A strict-correlation bound on the ground state of six electrons hopping on 7 sites of a triangular lattice

A finite lattice model has six spin-½ electrons, at most two per site. Along two unit vectors at 60°, the sites are A (1,0), B (2,0), C (0,1), D (1,1), E (2,1), F (1,2), G (0,3):

   A B
  C D E
     F
    G

The gate-screened pair energy 100(1/r − 1/√(r² + 16)) is rounded to w = 76, 35, 28, 17 at squared distances r² = 1, 3, 4, 7. A pair on one site has w = 230. A trap 4r² around D gives the rounded site energies v = A 4, B 4, C 4, D 0, E 4, F 4, G 12. With n_i counting the particles on site i, the Hamiltonian is Ĥ = T + Σ v_i n_i + W, where W is the total repulsion and T hops with amplitude −t = −8 along the bonds AB, AC, AD, BD, BE, CD, DE, DF, EF, FG. E₀ is its lowest eigenvalue.

Bounds are rounded outwards (lower ones down, upper ones up). Gaps come from the printed numbers.

The pair energies are
    A   B   C   D   E   F   G
A 230  76  76  76  35  28  17
B     230  35  76  76  35  17
C         230  76  28  35  28
D             230  76  76  35
E                 230  76  28
F                     230  76
G                         230

Upper bounds. Without hopping, the best configuration (list of occupied sites) is ABCEFG, with repulsion 666 and site energy 32, so E₀ ≤ 698. A trial vector from diagonalizing 1225 states of least |S_z| gives E₀ ≤ 687.33, with ⟨n⟩ = A 0.99, B 0.99, C 1.00, D 0.04, E 0.99, F 0.98, G 1.02 (rounding makes them total 6.01). Gaps are relative to the 10.67 that hopping gains.

Lower bounds. For any potential u, Ĥ = (T + Σ (v_i + u_i) n_i) + (W − Σ u_i n_i). The first part describes free fermions, and is at least the sum of its lowest filled levels, which are rounded down here. The second is classical, and is at least its minimum over the 357 configurations.
1. Take u = 0. The filled levels sum to −2·23.33 − 2·5.13 + 2·1.69 = −53.54. The classical minimum is 666, at ABCEFG. So E₀ ≥ 612.46 (gap 702%).
2. Take u = −v, which leaves bare hopping. The filled levels sum to −2·26.03 − 2·10.13 − 2·3.61 = −79.54. The classical minimum is 666 + 32 = 698, at ABCEFG. So E₀ ≥ 618.46 (gap 645%).
3. Take the mean field of the trial occupations, Σ_{j≠i} w_ij ⟨n_j⟩ + 115⟨n_i⟩, rounded and shifted: u = (65, 71, 36, 134, 75, 83, 0). The filled levels sum to 2·11.13 + 2·36.62 + 2·60.88 = 217.26. The classical minimum is 666 − 330 = 336, at ABCEFG. So E₀ ≥ 553.26 (gap 1257%).
4. Maximize over u, which is Kohn–Sham theory with the strictly correlated functional, and round: u = (7, 7, 7, 98, 7, 9, 0). The filled levels sum to −2·5.93 + 2·1.72 + 2·7.83 = 7.24. The classical minimum is 755 − 126 = 629, at ABCDEG (tied with ABCEFG). So E₀ ≥ 636.24 (gap 479%).

Before u is rounded, mixtures of the free ground states and of the classical minima share one density, A 1.00, B 1.00, C 1.00, D 0.05, E 1.00, F 0.95, G 1.00 (uncertified). The determinant of the filled levels is itself a trial state, with energy at most 874.4, which is worse than not hopping at all. The gap of 51.09 has two sources: the trial vector lies 43.52 above step 4's sum of levels and 7.57 above its classical minimum. Eight of the vector's likeliest configurations are
configuration | repulsion W | Σu | W − Σu above its minimum | probability
ABCEFG | 666 | 37 | 0 | 0.908
ABCEGG | 736 | 28 | 79 | 0.016
ABCDFG | 762 | 128 | 5 | 0.0096
ACDEFG | 766 | 128 | 9 | 0.0087
ABCDEG | 755 | 126 | 0 | 0.0083
BCCEFG | 790 | 37 | 124 | 0.0078
BCDEFG | 773 | 128 | 16 | 0.0078
ABBCFG | 816 | 37 | 150 | 0.0051

Changing the hopping, with u optimized anew and each gap relative to that hopping's gain:
t | E₀ ≥, with u = 0 | E₀ ≥, best u | E₀ ≤ | gap
2 | 668.3 | 683.60 | 697.37 | 2186%
5 | 641.1 | 660.61 | 693.91 | 814%
8 | 612.4 | 636.24 | 687.33 | 479%
15 | 544.1 | 576.25 | 660.35 | 223%
50 | 197.4 | 247.72 | 399.16 | 51%
200 | −1293.2 | −1231.83 | −1035.72 | 11%